Raising a lower bound one three-body moment at a time: the out-of-plane π electrons of the molecule ClC#CC1=CC1

The molecule C₅H₃Cl (SMILES ClC#CC1=CC1, with its heavy atoms numbered from the left). Bond lengths in Å: C2–C3 1.21; C4–C5 1.31. We keep 6 electrons in 5 localized RHF/6-31G orbitals, and freeze the other 44. Filled in the mean field: 1 = p(Cl), 2 = π(C2–C3), 3 = π(C4–C5). Empty: 4 = π*(C4–C5), 5 = π*(C2–C3).

Let a_p and b_p remove an up and a down electron from orbital p, and E_pq = a_p†a_q + b_p†b_q. Then H = Σ h_pq E_pq + ½ Σ (pq|rs) (E_pq E_rs − δ_qr E_ps) is defined by these rounded integrals, with h_pq = h_qp and (pq|rs) = (qp|rs) = (rs|pq). Any others are set to zero. That can drop small repulsion integrals. With that and the rounding, this H is only a model of the active space. Energies are in millihartree.
h11 = −1713, h22 = −1804, h33 = −1524, h44 = −1211, h55 = −1423, h12 = −64, h13 = 27, h14 = −3, h15 = −38, h23 = −69, h24 = 35, h25 = −16, h34 = −128, h35 = 52, h45 = 73
(11|11) = 522, (11|22) = 230, (11|33) = 115, (11|44) = 117, (11|55) = 249, (22|22) = 474, (22|33) = 218, (22|44) = 226, (22|55) = 479, (33|33) = 449, (33|44) = 463, (33|55) = 228, (44|44) = 497, (44|55) = 235, (55|55) = 506
(15|15) = 17, (23|23) = 9, (24|24) = 16, (25|25) = 135, (34|34) = 137, (35|35) = 15, (45|45) = 11
(11|12) = 13, (11|14) = 18, (11|15) = −51, (11|24) = −20, (11|25) = 51, (11|34) = 15, (11|35) = −18, (11|45) = −9, (22|13) = −9, (22|15) = 39, (22|23) = 10, (22|24) = −47, (22|34) = 44, (22|35) = −40, (22|45) = 9, (33|12) = −10, (33|14) = −14, (33|15) = 18, (33|23) = 7, (33|24) = 38, (33|25) = −44, (33|34) = 9, (33|35) = 41, (33|45) = 17, (44|12) = −10, (44|13) = 6, (44|14) = −15, (44|15) = 19, (44|23) = 6, (44|24) = 42, (44|25) = −46, (44|35) = 43, (44|45) = 18, (55|13) = −9, (55|15) = 40, (55|23) = 11, (55|24) = −46, (55|34) = 49, (55|35) = −42, (55|45) = 11
(12|25) = 22, (13|34) = −7, (15|25) = −7, (23|25) = −24, (23|34) = 25, (23|45) = 8, (24|25) = −7, (24|34) = −6, (24|35) = 13, (25|34) = −11, (25|45) = −26, (34|45) = 26

E₀ is the lowest energy of this finite-basis H for N↑ = 3 up and N↓ = 3 down electrons. Write u_p = a_p†a_p and d_p = b_p†b_p for the occupations. ⟨H⟩ is linear in the moments, the expectation values of normal-ordered products, which make up the reduced density matrices (RDMs). As H is real, we can take the state to be real, so that a product and its adjoint have the same moment. We also average every state over exchanging up and down, so that ⟨d1⟩ = ⟨u1⟩ and so on. Minimizing ⟨H⟩ over all values of the moments that meet a chosen set of necessary conditions is a semidefinite program, and gives a lower bound (the variational 2-RDM method, or bootstrap).

The N-representability conditions that we impose are:
- Sum rules: ⟨(N↑ − 3)X⟩ = ⟨(N↓ − 3)X⟩ = 0, where X is 1, a_p†a_q or b_p†b_q.
- Products of occupations have the moments of some probability distribution over determinants. Any other moment has the box bounds ±0.5.
- The square O†O has ⟨O†O⟩ ≥ 0 for every real combination O of the operators in a chosen basis, so that their moment matrix ⟨A†B⟩ is positive semidefinite. It has a block for each way of changing N↑ and N↓, up to exchanging them: a†a (with b†b and 1), a†b, aa, ba, a†a†, a†b†, a and a†. Complete blocks give the P (pair), Q (hole pair) and G (particle–hole) conditions.

This H is small enough to diagonalize, so we do that first. To make a trial state, we take the main kets of the exact lowest state, and optimize and round their amplitudes. This trial state, which we don't normalize, gives an upper bound. In its kets, pq creates the singlet pair a_p†b_q† + a_q†b_p†, and pp creates a_p†b_p†.
ψ = 100|11 22 33⟩ − 20|11 22 44⟩ − 16|11 33 55⟩ − 4|11 24 35⟩ + 3|11 33 45⟩ + 3|11 44 55⟩ + 2|11 22 45⟩ − 2|11 23 44⟩ − 2|12 33 55⟩ − |11 23 55⟩ − |11 25 34⟩ − |11 33 44⟩ + |14 22 33⟩ − |22 33 55⟩
Its energy is U ≈ −6455.097, and its correlation energy, counted from its first ket, is 52. The orbitals hold 2.00, 1.94, 1.92, 0.09 and 0.06 electrons, each rounded separately. By the gap we mean U minus the lower bound, and by a gain or loss a rise or fall of the lower bound.

Let T be a product that moves one or two electrons, and let Π project on a pattern of occupations of some spin orbitals that T leaves alone, its spectators. The Cauchy–Schwarz inequality gives |⟨ΠT⟩| ≤ √(⟨ΠT†T⟩⟨ΠTT†⟩), which is the condition from a 2×2 moment matrix. For T = a1†a2, say, T†T = u2(1 − u1) and TT† = u1(1 − u2). So the right side has the probabilities of the determinants that ΠT acts on and leads to, and our distribution gives both. With one spectator for a T that moves two electrons, or two for a T that moves one, the left sides for all the patterns share a single new three-body moment z: the average of T times the spectators' occupations. Each confines z to an interval, and if the intervals don't meet, the minimizer is ruled out.

We start with these operators in the basis:
Complete blocks: a†a, a†b
The bound is then −6461.93.

At each step we add one three-body moment with its inequalities. A candidate's conflict is the highest lower end of its intervals minus the lowest upper end, which is never positive in a true state. We work it out for every new moment whose patterns can all occur. Where it is positive, we shortlist the moments with the largest conflicts, the best by a cheap score that uses ψ, and a few at random. We try each candidate by solving again, and keep the best. Those that we show or work through are picked afterwards: the winner, and a random sample of the others. Choices are made before rounding, and ties or very near ties are broken arbitrarily. Gains, losses and computed bounds follow from the rounded gaps, so a very small gain or loss shows as zero. Moments, matrix entries, weights and other diagnostics are each rounded from unrounded values, so they can disagree in the last digits, or show as zero when small. Numbers are computed in floating point unless they are called proved. Proved bounds are rounded outwards, and the windows between them come from the printed numbers, as do percentages. By the minimizer we mean the optimal moments, taken near their analytic centre if they aren't unique.

Step 1. The gap is 6.83. We try 15 candidates, and show 7.
The off-diagonal moments that lower the minimizer's energy most, relative to ψ, are ⟨a2†b2†b5a5⟩ = −0.171 (−0.154 in ψ; coefficient 270 in ⟨H⟩, counting every term with this moment), ⟨a2†b2†b4a4⟩ = −0.14 (−0.01 in ψ; coefficient 32 in ⟨H⟩), ⟨a3†b3†b5a5⟩ = −0.13 (0.00 in ψ; coefficient 30 in ⟨H⟩) and ⟨d2a2†a4⟩ = 0.018 (0.000 in ψ; coefficient −188 in ⟨H⟩).
The minimizer's likeliest determinants, leaving out mirror images, have these probabilities (and in ψ): u1u2u3d1d2d3 0.95 (0.93), u1u2u4d1d2d4 0.020 (0.037), u1u4u5d1d4d5 0.019 (0.0008), u1u3u5d1d3d5 0.0092 (0.024), u1u3u4d1d3d5 0.0010 (0.0008), u1u2u5d1d3d4 0.0004 (0.0015), u1u3u4d1d4d5 0.0003 (0.0000).
Take T = a1†b1†b5a2 and z = ⟨u3T⟩. The minimizer has ⟨T⟩ = −0.00108 (0.0000 in ψ; coefficient 0 in ⟨H⟩).
For u3 = 1, |z| ≤ √(0.000000000006 × 0.0012) = 0.00000.
For u3 = 0, |⟨T⟩ − z| ≤ √(0 × 0.00039) = 0.00000, so −0.00108 ≤ z ≤ −0.00108.
The conflict is 0.00108, and adding z gains 0.02.
Other candidates:
T | spectators | conflict | gain
a1†a5 | d4, d5 | 0.0013 | 0.00
a1†b1†b5a5 | u4 | 0.023 | 0.14
a2†b2†b4a4 | u3 | 0.11 | 1.20
a2†b2†b5a5 | u3 | 0.056 | 1.73
a2†b2†b5a5 | u4 | 0.057 | 1.85
a3†b3†b4a4 | u2 | 0.044 | 1.58
We keep T = a2†b2†b5a5 with spectator u4.

Step 2. The gap is 4.98. We try 15 candidates, and show 7.
(a) Take T = a2†b2†b5a4 and z = ⟨u5T⟩. The minimizer has ⟨T⟩ = 0.023 (0.027 in ψ; coefficient −28 in ⟨H⟩).
For u5 = 1, |z| ≤ √(0.0051 × 0.0012) = 0.002.
For u5 = 0, |⟨T⟩ − z| ≤ √(0 × 0.93) = 0.000, so 0.023 ≤ z ≤ 0.023.
The conflict is 0.021, and adding z gains 0.03.
(b) Take T = a3†b3†b5a5 and z = ⟨u4T⟩. The minimizer has ⟨T⟩ = −0.071 (0.00 in ψ; coefficient 30 in ⟨H⟩).
For u4 = 1, |z| ≤ √(0.0047 × 0.00040) = 0.001.
For u4 = 0, |⟨T⟩ − z| ≤ √(0.00041 × 0.93) = 0.020, so −0.091 ≤ z ≤ −0.051.
The conflict is 0.050, and adding z gains 0.64.
Other candidates:
T | spectators | conflict | gain
a1†a5 | d2, d5 | 0.0088 | 0.00
a1†b1†b5a5 | u3 | 0.023 | 0.11
a2†b3†b5a4 | d4 | 0.0033 | 0.00
a3†b3†b4a4 | u5 | 0.0076 | 0.18
a2†b4†b2a5 | d3 | 0.00027 | 0.00
We keep T = a3†b3†b5a5 with spectator u4.

Step 3. The gap is 4.34. We try 15 candidates, and show 8.
Off the diagonal, the energy is lowered most by ⟨a2†b2†b5a5⟩ = −0.165 (−0.154 in ψ; coefficient 270 in ⟨H⟩), ⟨a2†b2†b4a4⟩ = −0.06 (−0.01 in ψ; coefficient 32 in ⟨H⟩), ⟨d2a1†a5⟩ = −0.010 (0.000 in ψ; coefficient 156 in ⟨H⟩) and ⟨d2a2†a4⟩ = 0.008 (0.000 in ψ; coefficient −188 in ⟨H⟩).
(a) Take T = a2†a3†a5a4 and z = ⟨d4T⟩. The minimizer has ⟨T⟩ = −0.031 (−0.0287 in ψ; coefficient 96 in ⟨H⟩).
For d4 = 1, |z| ≤ √(0.0052 × 0.0017) = 0.003.
For d4 = 0, |⟨T⟩ − z| ≤ √(0 × 0.92) = 0.000, so −0.031 ≤ z ≤ −0.031.
The conflict is 0.028, and adding z gains 0.01.
(b) Take T = a1†b1†b5a5 and z = ⟨u3T⟩. The minimizer has ⟨T⟩ = −0.024 (−0.009 in ψ; coefficient 34 in ⟨H⟩).
For u3 = 1, |z| ≤ √(0 × 0.93) = 0.000.
For u3 = 0, |⟨T⟩ − z| ≤ √(0 × 0.035) = 0.000, so −0.024 ≤ z ≤ −0.024.
The conflict is 0.024, and adding z gains 0.16.
Other candidates:
T | spectators | conflict | gain
a1†a5 | u3, d2 | 0.0095 | 0.00
a1†b1†b5a5 | u4 | 0.024 | 0.16
a1†b2†b5a5 | u2 | 0.020 | 0.07
a2†b2†b4a4 | u3 | 0.059 | 0.36
a2†b2†b4a4 | u5 | 0.059 | 0.39
a2†b2†b5a4 | u5 | 0.021 | 0.06
We keep T = a2†b2†b4a4 with spectator u5.

Step 4. The gap is 3.95. We try 15 candidates, and show 8.
The minimizer's likeliest determinants, leaving out mirror images, have these probabilities (and in ψ): u1u2u3d1d2d3 0.93 (0.93), u1u2u4d1d2d4 0.035 (0.037), u1u3u5d1d3d5 0.025 (0.024), u1u4u5d1d4d5 0.0038 (0.0008), u1u2u5d1d3d4 0.0013 (0.0015), u1u3u4d1d3d4 0.0008 (0.0001), u1u2u4d1d4d5 0.0005 (0.0000).
(a) Take T = a1†a5 and z = ⟨u3d2T⟩. The minimizer has ⟨T⟩ = −0.0100 (0.000 in ψ; coefficient −152 in ⟨H⟩), ⟨u3T⟩ = −0.0096 (0.000 in ψ; coefficient 72 in ⟨H⟩) and ⟨d2T⟩ = −0.0105 (0.000 in ψ; coefficient 156 in ⟨H⟩).
For u3 = 1 and d2 = 1, |z| ≤ √(0.0000055 × 0.93) = 0.0023.
For u3 = 1 and d2 = 0, |⟨u3T⟩ − z| ≤ √(0.00082 × 0.0012) = 0.0010, so −0.0106 ≤ z ≤ −0.0086.
For u3 = 0 and d2 = 1, |⟨d2T⟩ − z| ≤ √(0.00049 × 0.0358) = 0.0042, so −0.0147 ≤ z ≤ −0.0063.
For u3 = 0 and d2 = 0, |⟨T⟩ − ⟨u3T⟩ − ⟨d2T⟩ + z| ≤ √(0 × 0.0010) = 0.0000, so −0.0101 ≤ z ≤ −0.0101.
The conflict is 0.0078, and adding z gains 0.01.
(b) Take T = a1†b2†b5a5 and z = ⟨u4T⟩. The minimizer has ⟨T⟩ = 0.0210 (0.0186 in ψ; coefficient −28 in ⟨H⟩).
For u4 = 1, |z| ≤ √(0.00042 × 0.0358) = 0.0039.
For u4 = 0, |⟨T⟩ − z| ≤ √(0 × 0.93) = 0.0000, so 0.0210 ≤ z ≤ 0.0210.
The conflict is 0.0171, and adding z gains 0.04.
Other candidates:
T | spectators | conflict | gain
a1†a5 | u4, d2 | 0.0074 | 0.00
a1†a5 | d2, d3 | 0.010 | 0.02
a1†b1†b5a5 | u2 | 0.023 | 0.15
a1†b1†b5a5 | u3 | 0.023 | 0.15
a1†b2†b5a5 | u2 | 0.021 | 0.05
a2†b3†b2a3 | u5 | 0.00032 | 0.01
We keep T = a1†b1†b5a5 with spectator u3.

Step 5. The gap is 3.80. We try 14 candidates, and show 7.
Off the diagonal, the energy is lowered most by ⟨a2†b2†b5a5⟩ = −0.165 (−0.154 in ψ; coefficient 270 in ⟨H⟩), ⟨d2a1†a5⟩ = −0.012 (0.000 in ψ; coefficient 156 in ⟨H⟩), ⟨a3†a5⟩ = −0.006 (0.000 in ψ; coefficient 208 in ⟨H⟩) and ⟨d2a2†a4⟩ = 0.006 (0.000 in ψ; coefficient −188 in ⟨H⟩).
(a) Take T = a1†a4 and z = ⟨u2d5T⟩. The minimizer has ⟨T⟩ = 0.0151 (0.009 in ψ; coefficient −12 in ⟨H⟩), ⟨u2T⟩ = 0.0150 (0.009 in ψ; coefficient 0 in ⟨H⟩) and ⟨d5T⟩ = −0.0002 (0.00000 in ψ; coefficient 0 in ⟨H⟩).
For u2 = 1 and d5 = 1, |z| ≤ √(0.00049 × 0.00086) = 0.0006.
For u2 = 1 and d5 = 0, |⟨u2T⟩ − z| ≤ √(0 × 0.93) = 0.0000, so 0.0150 ≤ z ≤ 0.0150.
For u2 = 0 and d5 = 1, |⟨d5T⟩ − z| ≤ √(0.000164 × 0.025) = 0.0020, so −0.0022 ≤ z ≤ 0.0018.
For u2 = 0 and d5 = 0, |⟨T⟩ − ⟨u2T⟩ − ⟨d5T⟩ + z| ≤ √(0 × 0.00066) = 0.0000, so −0.0003 ≤ z ≤ −0.0003.
The conflict is 0.0153, and adding z gains 0.05.
(b) Take T = a1†b2†b5a5 and z = ⟨u2T⟩. The minimizer has ⟨T⟩ = 0.021 (0.0186 in ψ; coefficient −28 in ⟨H⟩).
For u2 = 1, |z| ≤ √(0 × 0.96) = 0.000.
For u2 = 0, |⟨T⟩ − z| ≤ √(0.00016 × 0) = 0.000, so 0.021 ≤ z ≤ 0.021.
The conflict is 0.021, and adding z gains 0.07.
Other candidates:
T | spectators | conflict | gain
a1†a4 | u5, d5 | 0.015 | 0.07
a1†a4 | d3, d5 | 0.015 | 0.06
a1†a5 | d4, d5 | 0.011 | 0.01
a2†a3†a5a4 | d4 | 0.010 | 0.01
a1†b2†b5a5 | u4 | 0.019 | 0.07
We keep T = a1†b2†b5a5 with spectator u2.

Step 6. The gap is 3.73. We try 15 candidates, and show 6.
(a) Take T = a1†a4 and z = ⟨d1d5T⟩. The minimizer has ⟨T⟩ = 0.0128 (0.009 in ψ; coefficient −12 in ⟨H⟩), ⟨d1T⟩ = 0.0124 (0.0093 in ψ; coefficient 72 in ⟨H⟩) and ⟨d5T⟩ = −0.0003 (0.00000 in ψ; coefficient 0 in ⟨H⟩).
For d1 = 1 and d5 = 1, |z| ≤ √(0.00055 × 0.0255) = 0.0037.
For d1 = 1 and d5 = 0, |⟨d1T⟩ − z| ≤ √(0 × 0.93) = 0.0000, so 0.0124 ≤ z ≤ 0.0124.
For d1 = 0 and d5 = 1, |⟨d5T⟩ − z| ≤ √(0.00015 × 0.00034) = 0.0002, so −0.0005 ≤ z ≤ −0.0001.
For d1 = 0 and d5 = 0, |⟨T⟩ − ⟨d1T⟩ − ⟨d5T⟩ + z| ≤ √(0 × 0.00014) = 0.0000, so −0.0007 ≤ z ≤ −0.0007.
The conflict is 0.0131, and adding z gains 0.04.
(b) Take T = a1†b2†b4a3 and z = ⟨d3T⟩. The minimizer has ⟨T⟩ = 0.00088 (0.0000 in ψ; coefficient 0 in ⟨H⟩).
For d3 = 1, |z| ≤ √(0.000274 × 0.00053) = 0.00038.
For d3 = 0, |⟨T⟩ − z| ≤ √(0.000081 × 0.00065) = 0.00023, so 0.00065 ≤ z ≤ 0.00111.
The conflict is 0.00027, and adding z gains 0.00.
Other candidates:
T | spectators | conflict | gain
a1†a4 | u3, d5 | 0.013 | 0.03
a1†a4 | u5, d5 | 0.013 | 0.03
a1†a4 | d2, d5 | 0.013 | 0.03
a1†a5†a3a2 | d4 | 0.00026 | 0.01
We keep T = a1†a4 with spectators d1 and d5.

Step 7. The gap is 3.69. We try 15 candidates, and show 10.
Off the diagonal, the energy is lowered most by ⟨a2†b2†b5a5⟩ = −0.164 (−0.154 in ψ; coefficient 270 in ⟨H⟩), ⟨d2a1†a5⟩ = −0.011 (0.000 in ψ; coefficient 156 in ⟨H⟩), ⟨d2a2†a4⟩ = 0.007 (0.000 in ψ; coefficient −188 in ⟨H⟩) and ⟨a3†a5⟩ = −0.006 (0.000 in ψ; coefficient 208 in ⟨H⟩).
The minimizer's likeliest determinants, leaving out mirror images, have these probabilities (and in ψ): u1u2u3d1d2d3 0.93 (0.93), u1u2u4d1d2d4 0.036 (0.037), u1u3u5d1d3d5 0.025 (0.024), u1u4u5d1d4d5 0.0041 (0.0008), u1u2u5d1d3d4 0.0015 (0.0015), u1u3u4d1d3d4 0.0010 (0.0001), u1u2u4d1d3d5 0.0005 (0.0001).
(a) Take T = a1†b4†b5a3 and z = ⟨d3T⟩. The minimizer has ⟨T⟩ = 0.00208 (0.0007 in ψ; coefficient 0 in ⟨H⟩).
For d3 = 1, |z| ≤ √(0.000311 × 0.00176) = 0.00074.
For d3 = 0, |⟨T⟩ − z| ≤ √(0 × 0.036) = 0.00000, so 0.00208 ≤ z ≤ 0.00208.
The conflict is 0.00134, and adding z gains 0.00.
(b) Take T = a2†b4†b3a5 and z = ⟨d5T⟩. The minimizer has ⟨T⟩ = −0.0114 (−0.0100 in ψ; coefficient −44 in ⟨H⟩).
For d5 = 1, |z| ≤ √(0.0253 × 0.00045) = 0.0034.
For d5 = 0, |⟨T⟩ − z| ≤ √(0 × 0.036) = 0.0000, so −0.0114 ≤ z ≤ −0.0114.
The conflict is 0.0080, and adding z gains 0.20.
Other candidates:
T | spectators | conflict | gain
a1†a4 | u3, d5 | 0.0017 | 0.00
a1†a5 | u4, d2 | 0.010 | 0.00
a1†a5 | d4, d5 | 0.0094 | 0.00
a2†a4 | d4, d5 | 0.0056 | 0.00
a2†a3†a5a4 | d3 | 0.0089 | 0.00
a2†b2†b5a4 | u5 | 0.0084 | 0.01
a2†b2†b5a4 | d3 | 0.015 | 0.01
a2†b4†b3a5 | u3 | 0.0062 | 0.14
We keep T = a2†b4†b3a5 with spectator d5.

Step 8. The gap is 3.49. We try 15 candidates, and show 6.
(a) Take T = a1†a5 and z = ⟨u4d2T⟩. The minimizer has ⟨T⟩ = −0.0109 (0.000 in ψ; coefficient −152 in ⟨H⟩), ⟨u4T⟩ = −0.0005 (0.0000 in ψ; coefficient 76 in ⟨H⟩) and ⟨d2T⟩ = −0.0115 (0.000 in ψ; coefficient 156 in ⟨H⟩).
For u4 = 1 and d2 = 1, |z| ≤ √(0.000348 × 0.038) = 0.0036.
For u4 = 1 and d2 = 0, |⟨u4T⟩ − z| ≤ √(0.00025 × 0.0023) = 0.0008, so −0.0013 ≤ z ≤ 0.0003.
For u4 = 0 and d2 = 1, |⟨d2T⟩ − z| ≤ √(0.0000656 × 0.93) = 0.0078, so −0.0193 ≤ z ≤ −0.0037.
For u4 = 0 and d2 = 0, |⟨T⟩ − ⟨u4T⟩ − ⟨d2T⟩ + z| ≤ √(0.00036 × 0.00051) = 0.0004, so −0.0015 ≤ z ≤ −0.0007.
The conflict is 0.0024, and adding z gains 0.00.
(b) Take T = a2†b2†b5a4 and z = ⟨u5T⟩. The minimizer has ⟨T⟩ = 0.025 (0.0273 in ψ; coefficient −28 in ⟨H⟩).
For u5 = 1, |z| ≤ √(0.0036 × 0.00013) = 0.001.
For u5 = 0, |⟨T⟩ − z| ≤ √(0 × 0.93) = 0.000, so 0.025 ≤ z ≤ 0.025.
The conflict is 0.024, and adding z gains 0.07.
Other candidates:
T | spectators | conflict | gain
a1†a3 | d2, d5 | 0.00028 | 0.00
a1†b1†b4a3 | u5 | 0.00062 | 0.00
a2†b2†b5a4 | d3 | 0.014 | 0.00
a2†b3†b4a4 | u5 | 0.021 | 0.04
We keep T = a2†b2†b5a4 with spectator u5.

Step 9. The gap is 3.42. We try 15 candidates, and show 8.
Off the diagonal, the energy is lowered most by ⟨a2†b2†b5a5⟩ = −0.164 (−0.154 in ψ; coefficient 270 in ⟨H⟩), ⟨d2a1†a5⟩ = −0.012 (0.000 in ψ; coefficient 156 in ⟨H⟩), ⟨a3†a5⟩ = −0.006 (0.000 in ψ; coefficient 208 in ⟨H⟩) and ⟨d3a3†a5⟩ = −0.007 (0.000 in ψ; coefficient 164 in ⟨H⟩).
(a) Take T = a1†a4 and z = ⟨u5d5T⟩. The minimizer has ⟨T⟩ = 0.0127 (0.0093 in ψ; coefficient −12 in ⟨H⟩), ⟨u5T⟩ = 0.0001 (0.00000 in ψ; coefficient 0 in ⟨H⟩) and ⟨d5T⟩ = −0.0002 (0.00000 in ψ; coefficient 0 in ⟨H⟩).
For u5 = 1 and d5 = 1, |z| ≤ √(0.00047 × 0.0266) = 0.0035.
For u5 = 1 and d5 = 0, |⟨u5T⟩ − z| ≤ √(0.00018 × 0.0022) = 0.0006, so −0.0005 ≤ z ≤ 0.0007.
For u5 = 0 and d5 = 1, |⟨d5T⟩ − z| ≤ √(0.00017 × 0.00051) = 0.0003, so −0.0005 ≤ z ≤ 0.0001.
For u5 = 0 and d5 = 0, |⟨T⟩ − ⟨u5T⟩ − ⟨d5T⟩ + z| ≤ √(0.00000051 × 0.92) = 0.0007, so −0.0135 ≤ z ≤ −0.0121.
The conflict is 0.0116, and adding z gains 0.01.
(b) Take T = a4†a5 and z = ⟨d3d5T⟩. The minimizer has ⟨T⟩ = −0.01329 (−0.0098 in ψ; coefficient 292 in ⟨H⟩), ⟨d3T⟩ = −0.00765 (−0.0056 in ψ; coefficient 68 in ⟨H⟩) and ⟨d5T⟩ = −0.00540 (−0.0049 in ψ; coefficient 44 in ⟨H⟩).
For d3 = 1 and d5 = 1, |z| ≤ √(0.02579 × 0.000789) = 0.00451.
For d3 = 1 and d5 = 0, |⟨d3T⟩ − z| ≤ √(0.00176 × 0.000895) = 0.00126, so −0.00891 ≤ z ≤ −0.00639.
For d3 = 0 and d5 = 1, |⟨d5T⟩ − z| ≤ √(0.001023 × 0.00277) = 0.00168, so −0.00708 ≤ z ≤ −0.00372.
For d3 = 0 and d5 = 0, |⟨T⟩ − ⟨d3T⟩ − ⟨d5T⟩ + z| ≤ √(0.000610 × 0.03606) = 0.00469, so −0.00445 ≤ z ≤ 0.00493.
The conflict is 0.00194, and adding z gains 0.13.
Other candidates:
T | spectators | conflict | gain
a1†a4 | u3, d5 | 0.012 | 0.01
a1†a4 | d4, d5 | 0.012 | 0.01
a1†a5 | d4, d5 | 0.011 | 0.01
a1†b2†b5a5 | u4 | 0.0023 | 0.00
a2†b2†b5a4 | d4 | 0.011 | 0.00
a2†b5†b3a4 | d4 | 0.00059 | 0.02
We keep T = a4†a5 with spectators d3 and d5.

Step 10. The gap is 3.29. We try 16 candidates, and show 8.
The minimizer's likeliest determinants, leaving out mirror images, have these probabilities (and in ψ): u1u2u3d1d2d3 0.92 (0.93), u1u2u4d1d2d4 0.037 (0.037), u1u3u5d1d3d5 0.025 (0.024), u1u4u5d1d4d5 0.0026 (0.0008), u1u2u5d1d3d4 0.0014 (0.0015), u1u3u4d1d3d4 0.0010 (0.0001), u1u2u4d1d3d5 0.0007 (0.0001).
(a) Take T = a1†a5 and z = ⟨d4d5T⟩. The minimizer has ⟨T⟩ = −0.0106 (0.000 in ψ; coefficient −152 in ⟨H⟩), ⟨d4T⟩ = −0.0002 (0.00000 in ψ; coefficient 76 in ⟨H⟩) and ⟨d5T⟩ = 0.0001 (0.00000 in ψ; coefficient 160 in ⟨H⟩).
For d4 = 1 and d5 = 1, |z| ≤ √(0.00024 × 0.0012) = 0.0005.
For d4 = 1 and d5 = 0, |⟨d4T⟩ − z| ≤ √(0.000341 × 0.038) = 0.0036, so −0.0038 ≤ z ≤ 0.0034.
For d4 = 0 and d5 = 1, |⟨d5T⟩ − z| ≤ √(0.00042 × 0.0026) = 0.0010, so −0.0009 ≤ z ≤ 0.0011.
For d4 = 0 and d5 = 0, |⟨T⟩ − ⟨d4T⟩ − ⟨d5T⟩ + z| ≤ √(0 × 0.92) = 0.0000, so 0.0105 ≤ z ≤ 0.0105.
The conflict is 0.0100, and adding z gains 0.01.
(b) Take T = a3†b3†b5a4 and z = ⟨d4T⟩. The minimizer has ⟨T⟩ = 0.0214 (0.018 in ψ; coefficient 0 in ⟨H⟩).
For d4 = 1, |z| ≤ √(0.0031 × 0.00054) = 0.0013.
For d4 = 0, |⟨T⟩ − z| ≤ √(0.0000416 × 0.92) = 0.0062, so 0.0152 ≤ z ≤ 0.0276.
The conflict is 0.0139, and adding z gains 0.03.
Other candidates:
T | spectators | conflict | gain
a1†a4 | u5, d5 | 0.011 | 0.01
a1†a4 | d3, d5 | 0.011 | 0.01
a1†a4 | d4, d5 | 0.011 | 0.01
a1†a5 | u4, d2 | 0.0032 | 0.00
a2†b3†b4a3 | u4 | 0.00040 | 0.01
a2†b3†b5a5 | d4 | 0.012 | 0.02
We keep T = a3†b3†b5a4 with spectator d4.

Step 11. The gap is 3.26. We try 16 candidates, and show 8.
Off the diagonal, the energy is lowered most by ⟨a2†b2†b5a5⟩ = −0.164 (−0.154 in ψ; coefficient 270 in ⟨H⟩), ⟨d2a1†a5⟩ = −0.012 (0.000 in ψ; coefficient 156 in ⟨H⟩), ⟨d2a2†a4⟩ = 0.006 (0.000 in ψ; coefficient −188 in ⟨H⟩) and ⟨a3†b3†b4a4⟩ = −0.194 (−0.190 in ψ; coefficient 274 in ⟨H⟩).
(a) Take T = a1†b1†b5a5 and z = ⟨u2T⟩. The minimizer has ⟨T⟩ = −0.0153 (−0.009 in ψ; coefficient 34 in ⟨H⟩).
For u2 = 1, |z| ≤ √(0.000122 × 0.961) = 0.0108.
For u2 = 0, |⟨T⟩ − z| ≤ √(0.00012 × 0.0010) = 0.0003, so −0.0156 ≤ z ≤ −0.0150.
The conflict is 0.0042, and adding z gains 0.04.
(b) Take T = a2†b3†b4a4 and z = ⟨u5T⟩. The minimizer has ⟨T⟩ = 0.0215 (0.0183 in ψ; coefficient −24 in ⟨H⟩).
For u5 = 1, |z| ≤ √(0.0031 × 0.00015) = 0.0007.
For u5 = 0, |⟨T⟩ − z| ≤ √(0.000121 × 0.924) = 0.0106, so 0.0109 ≤ z ≤ 0.0321.
The conflict is 0.0102, and adding z gains 0.03.
Other candidates:
T | spectators | conflict | gain
a1†a5 | u4, d2 | 0.0045 | 0.00
a1†a5 | d2, d5 | 0.0049 | 0.00
a1†b2†b5a5 | d3 | 0.0017 | 0.00
a2†b2†b5a4 | d4 | 0.0046 | 0.00
a2†b3†b4a4 | d5 | 0.0054 | 0.01
a2†b3†b5a5 | u3 | 0.010 | 0.02
We keep T = a1†b1†b5a5 with spectator u2.

Step 12. The gap is 3.22. We try 16 candidates, and show 11.
(a) Take T = a1†a4 and z = ⟨u2d3T⟩. The minimizer has ⟨T⟩ = 0.01307 (0.009 in ψ; coefficient −12 in ⟨H⟩), ⟨u2T⟩ = 0.01269 (0.0093 in ψ; coefficient 0 in ⟨H⟩) and ⟨d3T⟩ = 0.01353 (0.009 in ψ; coefficient −56 in ⟨H⟩).
For u2 = 1 and d3 = 1, |z| ≤ √(0.0001635 × 0.9258) = 0.01230.
For u2 = 1 and d3 = 0, |⟨u2T⟩ − z| ≤ √(0.000344 × 0.00142) = 0.00070, so 0.01199 ≤ z ≤ 0.01339.
For u2 = 0 and d3 = 1, |⟨d3T⟩ − z| ≤ √(0.0001773 × 0.0262) = 0.00216, so 0.01137 ≤ z ≤ 0.01569.
For u2 = 0 and d3 = 0, |⟨T⟩ − ⟨u2T⟩ − ⟨d3T⟩ + z| ≤ √(0.0000065 × 0.00054) = 0.00006, so 0.01309 ≤ z ≤ 0.01321.
The conflict is 0.00079, and adding z gains 0.00.
(b) Take T = a3†b4†b5a5 and z = ⟨d3T⟩. The minimizer has ⟨T⟩ = −0.0057 (0.000 in ψ; coefficient 0 in ⟨H⟩).
For d3 = 1, |z| ≤ √(0 × 0.0012) = 0.0000.
For d3 = 0, |⟨T⟩ − z| ≤ √(0.00060 × 0.00000063) = 0.0000, so −0.0057 ≤ z ≤ −0.0057.
The conflict is 0.0057, and adding z gains 0.11.
Other candidates:
T | spectators | conflict | gain
a1†a5 | d2, d5 | 0.0034 | 0.00
a1†a5 | d4, d5 | 0.010 | 0.01
a2†a3 | d2, d4 | 0.0013 | 0.01
a2†a3 | d3, d5 | 0.0012 | 0.02
a1†b1†b4a3 | u5 | 0.00061 | 0.00
a1†b2†b5a5 | u4 | 0.0051 | 0.01
a2†b3†b4a4 | d5 | 0.0045 | 0.00
a2†b3†b5a5 | u3 | 0.010 | 0.02
a2†b3†b5a5 | u4 | 0.012 | 0.02
We keep T = a3†b4†b5a5 with spectator d3.

Step 13. The gap is 3.11. We try 16 candidates, and show 6.
Off the diagonal, the energy is lowered most by ⟨a2†b2†b5a5⟩ = −0.164 (−0.154 in ψ; coefficient 270 in ⟨H⟩), ⟨d2a1†a5⟩ = −0.012 (0.000 in ψ; coefficient 156 in ⟨H⟩), ⟨d2a2†a4⟩ = 0.006 (0.000 in ψ; coefficient −188 in ⟨H⟩) and ⟨a2†a3⟩ = 0.011 (0.008 in ψ; coefficient −276 in ⟨H⟩).
The minimizer's likeliest determinants, leaving out mirror images, have these probabilities (and in ψ): u1u2u3d1d2d3 0.92 (0.93), u1u2u4d1d2d4 0.037 (0.037), u1u3u5d1d3d5 0.025 (0.024), u1u4u5d1d4d5 0.0024 (0.0008), u1u2u5d1d3d4 0.0014 (0.0015), u1u3u4d1d3d4 0.0010 (0.0001), u1u2u4d1d3d5 0.0005 (0.0001).
(a) Take T = a2†b2†b4a3 and z = ⟨d5T⟩. The minimizer has ⟨T⟩ = −0.0054 (0.000 in ψ; coefficient 0 in ⟨H⟩).
For d5 = 1, |z| ≤ √(0.00031 × 0.00075) = 0.0005.
For d5 = 0, |⟨T⟩ − z| ≤ √(0.0015 × 0.000028) = 0.0002, so −0.0056 ≤ z ≤ −0.0052.
The conflict is 0.0047, and adding z gains 0.10.
(b) Take T = a2†b5†b3a3 and z = ⟨u4T⟩. The minimizer has ⟨T⟩ = 0.0039 (0.000 in ψ; coefficient 0 in ⟨H⟩).
For u4 = 1, |z| ≤ √(0.0010 × 0.00080) = 0.0009.
For u4 = 0, |⟨T⟩ − z| ≤ √(0.00064 × 0.00055) = 0.0006, so 0.0033 ≤ z ≤ 0.0045.
The conflict is 0.0024, and adding z gains 0.02.
Other candidates:
T | spectators | conflict | gain
a1†a3 | u5, d3 | 0.0015 | 0.01
a2†b3†b4a4 | u3 | 0.010 | 0.02
a2†b3†b4a4 | d5 | 0.0041 | 0.01
a2†b3†b5a5 | u4 | 0.013 | 0.03
We keep T = a2†b2†b4a3 with spectator d5.

With 13 three-body moments, the bound is −6458.11 and the gap is 3.01. We stop here to keep the program small. This is what each of the earlier moments is now worth:
T | spectators | gain when added | loss if removed now
a2†b2†b5a5 | u4 | 1.85 | 0.44
a3†b3†b5a5 | u4 | 0.64 | 0.86
a2†b2†b4a4 | u5 | 0.39 | 0.53
a1†b1†b5a5 | u3 | 0.15 | 0.00
a1†b2†b5a5 | u2 | 0.07 | 0.14
a1†a4 | d1, d5 | 0.04 | 0.03
a2†b4†b3a5 | d5 | 0.20 | 0.38
a2†b2†b5a4 | u5 | 0.07 | 0.14
a4†a5 | d3, d5 | 0.13 | 0.25
a3†b3†b5a4 | d4 | 0.03 | 0.04
a1†b1†b5a5 | u2 | 0.04 | 0.04
a3†b4†b5a5 | d3 | 0.11 | 0.10
For comparison, complete P, Q and G conditions with our distribution over determinants but none of these inequalities would leave a gap of 2.637. Adding the T1 and T2 conditions as well, ⟨O†O + OO†⟩ ≥ 0 for every cubic O, would leave 0.867.

The sum-of-squares certificate for the conditions that we chose, rounded to rational numbers and verified in exact arithmetic, proves E₀ ≥ −6458.11.

With the trial state, we have proved −6458.11 ≤ E₀ ≤ −6455.09, a window of 3.02, or 5.8% of ψ's correlation energy. Our earlier diagonalization gave E₀ ≈ −6455.96, so the lower bound is off by 2.15 and the upper by 0.87.